Four strictly correlated electrons in a row of three Gaussian dots

On a continuous line, the density ρ is a sum of normalized peaks, with weights 0.9 for exp(−x²), 1 for exp(−0.25(x − 3)²) and 2.1 for exp(−0.5(x − 5)²). Pairs at distance d repel with w = exp(−d/2). V is the least mean repulsion of any plan, a joint distribution of the four positions with density ρ.

Bounds on the repulsion are rounded outwards (lower ones down, upper ones up), but the terms of a sum to the nearest. Gaps come from the printed numbers.

Let N(x) be the mean number to the left of x. For falling, convex w, Seidl's plan is optimal (Colombo, De Pascale and Di Marino): draw t uniformly from (0, 1), and put the electrons where N(x) = t, t + 1, t + 2 and t + 3. It keeps the count in every interval as steady as whole numbers allow. Here the electrons' territories meet at x = 1.36, 4.01 and 5.14.

To bound its energy, cut t into K equal slices. Since w is convex, a pair's mean repulsion in a slice is at least w at its mean distance (Jensen), and at most the chord of w there, drawn across all distances that the positions' ranges allow (w at the least, if they are unbounded). For K = 5, with the chords from unrounded positions:
t | ranges of the positions | mean positions | repulsion ≥ | ≤
0 to 0.2 | −∞ to −0.56, 1.36 to 2.24, 4.01 to 4.27, 5.14 to 5.36 | −0.96, 1.82, 4.14, 5.25 | 0.2491 + 0.0781 + 0.0448 + 0.3135 + 0.1800 + 0.5741 ≥ 1.439 | 1.633
0.2 to 0.4 | −0.56 to −0.13, 2.24 to 2.87, 4.27 to 4.50, 5.36 to 5.61 | −0.330, 2.573, 4.382, 5.485 | 0.2342 + 0.0948 + 0.0546 + 0.4047 + 0.2332 + 0.5761 ≥ 1.597 | 1.628
0.4 to 0.6 | −0.13 to 0.25, 2.87 to 3.35, 4.50 to 4.71, 5.61 to 5.91 | 0.062, 3.122, 4.605, 5.756 | 0.2165 + 0.1032 + 0.0580 + 0.4764 + 0.2679 + 0.5624 ≥ 1.684 | 1.709
0.6 to 0.8 | 0.25 to 0.68, 3.35 to 3.71, 4.71 to 4.92, 5.91 to 6.34 | 0.4557, 3.5361, 4.8189, 6.1064 | 0.21434 + 0.11286 + 0.05929 + 0.52655 + 0.27661 + 0.52532 ≥ 1.714 | 1.740
0.8 to 1 | 0.68 to 1.36, 3.71 to 4.01, 4.92 to 5.14, 6.34 to ∞ | 0.990, 3.865, 5.031, 6.800 | 0.2375 + 0.1326 + 0.0547 + 0.5582 + 0.2305 + 0.4129 ≥ 1.626 | 1.889

Averaging over the slices, with the last upper bound standing for V in gap/V:
K | V ≥ | V ≤ | gap/V | time
1 | 1.59 | 3.63 | 126% | 0.01 s
2 | 1.60 | 2.13 | 33% | 0.02 s
5 | 1.6120 | 1.7198 | 6.7% | 0.04 s
20 | 1.6151 | 1.6271 | 0.74% | 0.1 s
100 | 1.61559 | 1.61686 | 0.079% | 0.6 s
500 | 1.615655 | 1.615820 | 0.010% | 3 s

The dual certificate is the Kantorovich potential u, whose slope at x is the leftward force from the other electrons when one is at x. With u(−∞) = 0, uncertified and from unrounded positions:
x | ρ | N(x) | the others | u′ | u
−1.5 | 0.055 | 0.016 | 1.4, 4.0, 5.2 | 0.16 | 0.34
−1 | 0.19 | 0.073 | 1.7, 4.1, 5.2 | 0.19 | 0.43
−0.5 | 0.41 | 0.222 | 2.3, 4.3, 5.4 | 0.19 | 0.52
0 | 0.54 | 0.467 | 3.0, 4.6, 5.7 | 0.19 | 0.62
0.5 | 0.45 | 0.723 | 3.6, 4.8, 6.1 | 0.19 | 0.71
1 | 0.29 | 0.908 | 3.9, 5.0, 6.7 | 0.21 | 0.82
1.5 | 0.22 | 1.030 | −1.3, 4.0, 5.2 | 0.10 | 0.91
2 | 0.24 | 1.140 | −0.7, 4.2, 5.3 | 0.14 | 0.97
2.5 | 0.30 | 1.275 | −0.4, 4.4, 5.5 | 0.19 | 1.05
3 | 0.40 | 1.448 | 0.0, 4.5, 5.7 | 0.25 | 1.16
3.5 | 0.54 | 1.678 | 0.4, 4.8, 6.1 | 0.29 | 1.30
4 | 0.73 | 1.993 | 1.3, 5.1, 7.8 | 0.23 | 1.44
4.5 | 0.90 | 2.404 | −0.1, 2.9, 5.6 | 0.01 | 1.48
5 | 0.94 | 2.871 | 0.9, 3.8, 6.6 | −0.11 | 1.46
5.5 | 0.80 | 3.314 | −0.3, 2.6, 4.4 | −0.43 | 1.28
6 | 0.54 | 3.650 | 0.3, 3.4, 4.8 | −0.44 | 1.06
6.5 | 0.29 | 3.853 | 0.8, 3.8, 5.0 | −0.39 | 0.85
7 | 0.12 | 3.950 | 1.2, 3.9, 5.1 | −0.33 | 0.67
7.5 | 0.039 | 3.986 | 1.3, 4.0, 5.1 | −0.26 | 0.53

Moving the peaks, with their shapes fixed (K = 200):
centres | V ≥ | V ≤
0, 1.5, 2.5 | 2.37741 | 2.37828
0, 2.25, 3.75 | 1.94398 | 1.94463
0, 4.5, 7.5 | 1.17776 | 1.17816
0, 6, 10 | 0.91689 | 0.91724